A ladder of bounds on the lowest ¹A₁g, ³E₁u and ¹E₂g levels of two electrons on six charges 1/3 (regular hexagon, R = 5 bohr)

Two electrons move in the continuum around fixed point charges: X(1), X(2), X(3), X(4), X(5) and X(6) go round a regular hexagon of side R, where R = 5. In atomic units Ĥ = h₁ + h₂ + 1/r₁₂, with h = −∇²/2 − (1/3)/r_X(1) − (1/3)/r_X(2) − (1/3)/r_X(3) − (1/3)/r_X(4) − (1/3)/r_X(5) − (1/3)/r_X(6). Energies omit the Coulomb energy among the centres, 6·(1/9)/5 + 6·(1/9)/8.66 + 3·(1/9)/10 ≈ 0.244. The point group is D6h, with X(1) at (5.00, 0, 0) and the others placed by symmetry. In each of the sectors ¹A₁g (totally symmetric), ³E₁u (transforming like x) and ¹E₂g (transforming like x² − y²), the levels are E₀ ≤ E₁ ≤ …, with each multiplet counted once. Enclose E₀.

Bounds are rounded outwards (lower ones and ρ down, upper ones up). Percentage gaps come from the printed numbers.

The simplest bound unites the centres. With the hydrogen-like g_A = −∇²/2 − 2/r_A, h = (1/6)g_X(1) + (1/6)g_X(2) + (1/6)g_X(3) + (1/6)g_X(4) + (1/6)g_X(5) + (1/6)g_X(6), so dropping the repulsion and filling each g's shells gives at least −4 for singlets (1s²) and −2.5 for triplets (1s 2s). The states of h below −0.107 are counted by the eigenvalues above 1 of its Birman–Schwinger kernel. Expanding that in 1224 Sturmians, with a bound on the rest, shows that eigenvalue number 24 is at most 0.963, so there are only 23: 4×a₁g + 3×e₁u + 2×e₂g + 3×a₂u + e₁g + b₁u + b₂u + e₂u. Gaussian orbitals |i⟩ approximate those, and e₁g + a₁g + b₁u + e₁u + b₂u more allow for correlation. Bounds on their residuals prove h ≥ Σ eᵢ|i⟩⟨i| − 0.107(1 − P), where P projects on all 30. These are the main ones used below, with their radius about the centre of charge and their e:

orbital | √⟨r²⟩ | e
1a₁g | 4.81 | −0.3414
1e₁u | 5.66 | −0.2922
1e₂g | 6.58 | −0.2238
2a₁g | 7.3 | −0.1930
1b₁u | 7.6 | −0.1626
3a₁g | 8.7 | −0.1611
2e₁u | 10 | −0.1487
2e₂g | 12 | −0.1183

¹A₁g has 5·6/2 (a₁g⊗a₁g) + 4·5/2 (e₁u⊗e₁u) + 2·3/2 (e₂g⊗e₂g) + 3·4/2 (a₂u⊗a₂u) + 2·3/2 (e₁g⊗e₁g) + 2·3/2 (b₁u⊗b₁u) + 2·3/2 (b₂u⊗b₂u) + 1·2/2 (e₂u⊗e₂u) = 44 configurations. ³E₁u has 5·4 (a₁g⊗e₁u) + 4·2 (e₁u⊗e₂g) + 2·2 (e₂g⊗b₁u) + 2·2 (e₂g⊗b₂u) + 3·2 (a₂u⊗e₁g) + 2·1 (e₁g⊗e₂u) = 44 configurations. ¹E₂g has 5·2 (a₁g⊗e₂g) + 4·5/2 (e₁u⊗e₁u) + 4·2 (e₁u⊗b₁u) + 4·2 (e₁u⊗b₂u) + 2·3/2 (e₂g⊗e₂g) + 3·1 (a₂u⊗e₂u) + 2·3/2 (e₁g⊗e₁g) + 1·2/2 (e₂u⊗e₂u) = 46 configurations. Without repulsion a configuration has its bare energy, the sum of its e. A state with an electron outside P is only known to lie above −0.3414 − 0.107 = −0.4484, a ceiling on every bound from these orbitals. Bazley's projection restores part of the repulsion: by Cauchy–Schwarz, 1/r₁₂ is at least the operator that is (Q r₁₂ Q)⁻¹ on a set Q of configurations and 0 elsewhere, so that replacement lowers every level.

Alone in Q, a configuration is lifted by 1/⟨r₁₂⟩, which is less than its true ⟨1/r₁₂⟩, while the others stay at their bare energies. The lowest few are:

sector | configuration | bare | ⟨r₁₂⟩ | bare + 1/⟨r₁₂⟩ | ⟨1/r₁₂⟩
¹A₁g | (1a₁g)² | −0.3414 − 0.3414 = −0.6828 | 6.266 | −0.52 | 0.204
¹A₁g | (1e₁u)² | −0.2922 − 0.2922 = −0.5844 | 7.134 | −0.44 | 0.208
¹A₁g | 1a₁g 2a₁g | −0.3414 − 0.1930 = −0.5344 | 7.797 | −0.41 | 0.185
¹A₁g | 1a₁g 3a₁g | −0.3414 − 0.1611 = −0.5025 | 9.298 | −0.39 | 0.132
³E₁u | 1a₁g 1e₁u | −0.3414 − 0.2922 = −0.6336 | 8.237 | −0.51 | 0.136
³E₁u | 1e₁u 1e₂g | −0.2922 − 0.2238 = −0.5160 | 8.077 | −0.39 | 0.148
³E₁u | 1a₁g 2e₁u | −0.3414 − 0.1487 = −0.4901 | 10.79 | −0.40 | 0.110
³E₁u | 1e₁u 2a₁g | −0.2922 − 0.1930 = −0.4852 | 8.941 | −0.37 | 0.140
¹E₂g | (1e₁u)² | −0.2922 − 0.2922 = −0.5844 | 7.375 | −0.45 | 0.178
¹E₂g | 1a₁g 1e₂g | −0.3414 − 0.2238 = −0.5652 | 7.379 | −0.43 | 0.189
¹E₂g | 1a₁g 2e₂g | −0.3414 − 0.1183 = −0.4597 | 12.57 | −0.38 | 0.101
¹E₂g | 1e₁u 1b₁u | −0.2922 − 0.1626 = −0.4548 | 8.578 | −0.34 | 0.169

With Q made of all configurations of the lowest orbitals (18 s in all), each sector's first two levels are bounded as follows:

orbitals | size of Q in ¹A₁g | E₀ ≥ | E₁ ≥ | size of Q in ³E₁u | E₀ ≥ | E₁ ≥ | size of Q in ¹E₂g | E₀ ≥ | E₁ ≥
1 | 1 | −0.5844 | −0.5344 | 0 | −0.6336 | −0.5160 | 0 | −0.5844 | −0.5652
3 | 2 | −0.5344 | −0.5311 | 1 | −0.5160 | −0.5123 | 1 | −0.5652 | −0.4597
5 | 3 | −0.5344 | −0.5311 | 2 | −0.5124 | −0.4901 | 3 | −0.4715 | −0.4597
6 | 4 | −0.5344 | −0.5309 | 2 | −0.5124 | −0.4901 | 3 | −0.4715 | −0.4597
9 | 7 | −0.5311 | −0.5025 | 4 | −0.5114 | −0.4901 | 5 | −0.4707 | −0.4597
13 | 13 | −0.5310 | −0.4570 | 10 | −0.5111 | −0.4554 | 10 | −0.4702 | −0.4597
23 | 29 | −0.5308 | ceiling | 26 | −0.5110 | ceiling | 28 | −0.4699 | ceiling
26 | 36 | −0.5307 | ceiling | 33 | −0.5109 | ceiling | 32 | −0.4699 | ceiling
30 | 44 | −0.5307 | ceiling | 44 | −0.5106 | ceiling | 46 | −0.4695 | ceiling

For a normalized ψ of K symmetrized correlated Gaussians, λ = ⟨Ĥ⟩ is an upper bound and r = (Ĥ − λ)ψ is the residual. If λ < ρ ≤ E₁, then (Ĥ − E₀)(Ĥ − ρ) ≥ 0, which gives Temple's E₀ ≥ λ − ‖r‖²/(ρ − λ). Even with half its kinetic energy, h is certified to stay above −0.41. So with T the electrons' kinetic energy and any s > 0, Ĥ + c ≥ (T + s)/2 for c = 0.82 + s/2. Dividing the product by Ĥ + c discounts the residual's short wavelengths, and gives the weighted bound E₀ ≥ λ − μ(ρ + c)/(ρ − λ) for a certified μ ≥ 2⟨r|(T + s)⁻¹|r⟩. Both norms are rounded up far enough to cover the rounding of λ.

¹A₁g has ρ = −0.449, s = 0.2 and c = 0.92:

K | λ | ‖r‖² | μ | Temple's bound | weighted bound | seconds
2 | −0.5252 | 0.0118 | 0.0101 | −0.681 | −0.5877 | 0.1
4 | −0.5286 | 0.00714 | 0.00279 | −0.6183 | −0.5452 | 0.3
8 | −0.52969 | 0.00407 | 0.000784 | −0.5802 | −0.53427 | 0.8
16 | −0.529978 | 0.00206 | 0.000138 | −0.5555 | −0.530781 | 2.2
32 | −0.530023 | 0.000812 | 1.90×10⁻⁵ | −0.5401 | −0.530134 | 7.5
64 | −0.5300300 | 0.000365 | 1.87×10⁻⁶ | −0.53454 | −0.5300409 | 28
128 | −0.53003068 | 0.000141 | 1.99×10⁻⁷ | −0.53178 | −0.53003184 | 110

In the last row ρ − λ = 0.08103068, so the weighted bound subtracts 1.99×10⁻⁷·0.471/0.08103068 ≤ 0.00000116.

³E₁u has ρ = −0.449, s = 0.2 and c = 0.92:

K | λ | ‖r‖² | μ | Temple's bound | weighted bound | seconds
2 | −0.5045 | 0.0108 | 0.00879 | −0.700 | −0.5791 | 0.1
4 | −0.5085 | 0.00770 | 0.00317 | −0.638 | −0.5336 | 0.3
8 | −0.50960 | 0.00487 | 0.00105 | −0.5900 | −0.51777 | 0.8
16 | −0.51000 | 0.00262 | 0.000260 | −0.5530 | −0.51201 | 2.2
32 | −0.510103 | 0.00112 | 3.46×10⁻⁵ | −0.5285 | −0.510370 | 7.4
64 | −0.5101154 | 0.000535 | 5.00×10⁻⁶ | −0.51887 | −0.5101540 | 28
128 | −0.51011713 | 0.000221 | 5.56×10⁻⁷ | −0.51374 | −0.51012142 | 110

In the last row ρ − λ = 0.06111713, so the weighted bound subtracts 5.56×10⁻⁷·0.471/0.06111713 ≤ 0.00000429.

¹E₂g has ρ = −0.449, s = 0.2 and c = 0.92:

K | λ | ‖r‖² | μ | Temple's bound | weighted bound | seconds
2 | −0.4633 | 0.0123 | 0.00921 | −1.324 | −0.7667 | 0.1
4 | −0.4670 | 0.00825 | 0.00363 | −0.926 | −0.5620 | 0.3
8 | −0.4682 | 0.00565 | 0.00138 | −0.763 | −0.5021 | 0.8
16 | −0.46880 | 0.00306 | 0.000376 | −0.624 | −0.47775 | 2.2
32 | −0.46895 | 0.00153 | 6.17×10⁻⁵ | −0.5457 | −0.47041 | 7.5
64 | −0.468977 | 0.000625 | 8.97×10⁻⁶ | −0.5003 | −0.469189 | 26
128 | −0.4689802 | 0.000244 | 1.10×10⁻⁶ | −0.4812 | −0.4690062 | 110

In the last row ρ − λ = 0.0199802, so the weighted bound subtracts 1.10×10⁻⁶·0.471/0.0199802 ≤ 0.0000260.

Here are the lower bounds together. In brackets is each one's gap to the best upper bound, relative to the ionization energy (the ion's ground energy, from a separate trial function, less this level's upper bound: −0.341 + 0.530 = 0.189 for ¹A₁g, −0.341 + 0.510 = 0.169 for ³E₁u, −0.341 + 0.468 = 0.127 for ¹E₂g).

method | ¹A₁g | ³E₁u | ¹E₂g
united centres | −4 (1836%) | −2.5 (1177%) | −4 (2780%)
bare | −0.6828 (81%) | −0.6336 (73%) | −0.5844 (91%)
Bazley, one configuration | −0.5844 (29%) | −0.5160 (3.5%) | −0.5652 (76%)
Bazley, 30 orbitals | −0.5307 (0.35%) | −0.5106 (0.29%) | −0.4695 (0.41%)
Temple | −0.53178 (0.93%) | −0.51374 (2.1%) | −0.4812 (9.6%)
weighted | −0.53003184 (0.00061%) | −0.51012142 (0.0025%) | −0.4690062 (0.020%)
E₀ ∈ | [−0.53003184, −0.53003068] | [−0.51012142, −0.51011713] | [−0.4690062, −0.4689802]

³E₁u − ¹A₁g is in [0.01990926, 0.01991471], and the first row whose bound on ³E₁u proves that order is "Bazley, one configuration". ¹E₂g − ¹A₁g is in [0.06102448, 0.06105164], and the first row whose bound on ¹E₂g proves that order is "Bazley, 30 orbitals". Adding at most 0.244 for the centres puts ¹A₁g below −0.286, at least 0.174 below separated centres with one 1s electron on a charge 1/3 and one 1s electron on another charge 1/3 (−1/18 − 1/18 = −1/9), which is not the only way to break up. Adding at most 0.244 for the centres puts ³E₁u below −0.266, at least 0.154 below separated centres with one 1s electron on a charge 1/3 and one 1s electron on another charge 1/3. The lowest triplet is ³E₁u, as the same methods give ³A₂g ≥ −0.4517 and at least −0.4484 in every other sector. The last trial functions have these means, which are not bounds (Σ runs over the electrons, and equivalent centres are averaged):

state | kinetic energy | r₁₂ | 1/r₁₂ | Σ1/r_X(1)
¹A₁g | 0.143 | 8.98 | 0.124 | 0.399
³E₁u | 0.171 | 9.61 | 0.113 | 0.397
¹E₂g | 0.207 | 10.5 | 0.102 | 0.389